Temple's bound for an excited level of H₆⁵⁺ as a piece of the simple cubic lattice

Nuclei 1–6, each of charge 1, are fixed at (0,0,1), (0,1,1), (1,0,1), (1,1,0), (1,1,1) and (1,1,2), in units of 3. An electron in ℝ³, at distances r₁, …, r₆ from them, has H = −½Δ − 1/r₁ − … − 1/r₆ in atomic units. We enclose the lowest level E that transforms like x−y under C₂v, about the centroid, from a trial function's mean ⟨H⟩ and variance σ².

Bounds are rounded outwards (lower ones down, upper ones up), and gaps come from the printed numbers. Each basis's ⟨H⟩ and Eckart's numerator are rounded up, and ρ and Eckart's denominator down.

The point group C₂v makes the sites within {2,3} and {4,6} equivalent. The distances, which the sums use unrounded, are
site | to 1 | to 2 | to 3 | to 4 | to 5 | to 6 | others' charge/distance, summed
1 | 0 | 3 | 3 | 5.20 | 4.24 | 5.20 | 1.29
2 | 3 | 0 | 4.24 | 4.24 | 3 | 4.24 | 1.37
4 | 5.20 | 4.24 | 4.24 | 0 | 3 | 6 | 1.16
5 | 4.24 | 3 | 3 | 3 | 0 | 3 | 1.57

All trial functions below have E's symmetry. If ρ is at most the next level of that symmetry, then ⟨(H−E)(H−ρ)⟩ ≥ 0, so E ≥ ⟨H⟩ − σ²/(ρ − ⟨H⟩) once ⟨H⟩ < ρ. Birman–Schwinger with N Sturmian shells on each of the 6 sites and a bounded tail certifies these floors under the first three such levels:
N | lowest | second | third | time
2 | −3.56 | −2.41 | −2.41 | 20 ms
4 | −2.11 | −1.45 | −1.34 | 10 ms
6 | −1.89 | −1.32 | −1.11 | 50 ms
8 | −1.86 | −1.31 | −1.08 | 80 ms
12 | −1.85 | −1.30 | −1.07 | 1.4 s
13 | −1.843 | −1.299 | −1.060 | 1.7 s
So take ρ = −1.3.

As a first trial function u, add up
3e^(−0.15rᵢ²) + 10e^(−0.8rᵢ²) + 5e^(−5rᵢ²) for i = 2, and its negative for i = 3.
With T = −½Δ and V = T − H, normalized u has ⟨T⟩ = 0.753, ⟨V⟩ = 2.531, ‖Tu‖² = 1.677, 2⟨Tu,Vu⟩ = 5.897 and ⟨V²⟩ = 7.734. So ⟨H⟩ is in [−1.778, −1.777] and σ² = ‖Hu‖² − ⟨H⟩² ≈ 1.677 − 5.897 + 7.734 − 3.160, from unrounded integrals, is at most 0.355, which gives E ≥ −1.778 − 0.355/0.477 ≥ −2.53.

Now give each site Gaussians with exponents 0.015×2.5ʲ, j = 0–32 for s, 0–16 for p, 0–7 for d and 2–5 for f, and keep their combinations of that symmetry; the interval integrals take 10 s. Temple uses the Ritz vector, and Lehmann's bound is Temple's maximized over the basis, which grows in j or in angular momentum, whichever gives the smaller σ². The split is the percentage of σ² within 0.1 of a site, from 0.1 to 1, and beyond 1 (uncertified).
basis | size | ⟨H⟩ | σ² ≤ | split | Temple | Lehmann | its gap/(−E)
s, j≤4 | 5 | −1.764 | 0.407 | 37/50/13 | −2.65 | −2.41 | 35%
s, j≤7 | 8 | −1.801 | 0.235 | 76/13/11 | −2.28 | −2.17 | 20%
s, j≤11 | 12 | −1.802 | 0.0701 | 54/9/37 | −1.95 | −1.94 | 7.5%
s, j≤16 | 17 | −1.8024 | 0.0356 | 11/17/72 | −1.874 | −1.872 | 3.8%
sp, j≤16 | 102 | −1.8369 | 0.00703 | 53/10/37 | −1.850 | −1.849 | 0.66%
sp, j≤21 | 107 | −1.83690 | 0.00378 | 13/18/69 | −1.8440 | −1.8424 | 0.30%
spd, j≤21 | 163 | −1.83805 | 0.000612 | 62/7/31 | −1.8392 | −1.8391 | 0.057%
spd, j≤26 | 168 | −1.838055 | 0.000275 | 16/14/70 | −1.83857 | −1.83848 | 0.023%
spdf, j≤26 | 212 | −1.8381079 | 5.42×10⁻⁵ | 70/6/24 | −1.838209 | −1.838202 | 0.0051%
spdf, j≤32 | 218 | −1.8381079 | 1.93×10⁻⁵ | 15/17/68 | −1.838144 | −1.838138 | 0.0016%
In the last row Temple's bound is 1.93×10⁻⁵/0.538 ≈ 3.6×10⁻⁵ under ⟨H⟩, and beats the Sturmian floor −1.843.

Raising the top exponent from 9.2 to 358 divides σ² by 3.4 and lifts Temple's bound by 0.33, while the unrounded ⟨H⟩ moves by 0.0009.

Leaving out some of the 218 functions moves the two unrounded bounds as follows:
left out | ⟨H⟩ rises by | Lehmann falls by
j>11 | 3.7×10⁻⁶ | 0.019
exponents up to 0.0375 | 1.8×10⁻⁷ | 9.1×10⁻⁷
p | 0.0015 | 0.0065
d | 0.00077 | 0.0025
f | 5.3×10⁻⁵ | 0.00028
those on {1} | 0.00016 | 0.00042
those on {2,3} | 0.082 | 0.14
those on {4,6} | 4.5×10⁻⁵ | 8.8×10⁻⁵
those on {5} | 0.00034 | 0.00072

The second level's floor from N = 2, −2.41, is under E itself and can't serve as ρ. With ρ = −1.45 from N = 4, Temple's last gap would be 5.0×10⁻⁵ in place of 3.6×10⁻⁵. Lehmann's method with two levels under ρ = −1.06 gives E ≥ −1.838129. Its floor for the second level of this symmetry, with the second Ritz value, puts that level in [−1.29766, −1.29749], which is [0.54044, 0.54064] above E. By Eckart's inequality, at most (⟨H⟩ − E)/(ρ − E) ≤ 2.2×10⁻⁵/0.538 ≤ 4.1×10⁻⁵ of the last Ritz vector's squared norm lies outside the true state. Altogether −1.838129 ≤ E ≤ −1.8381079.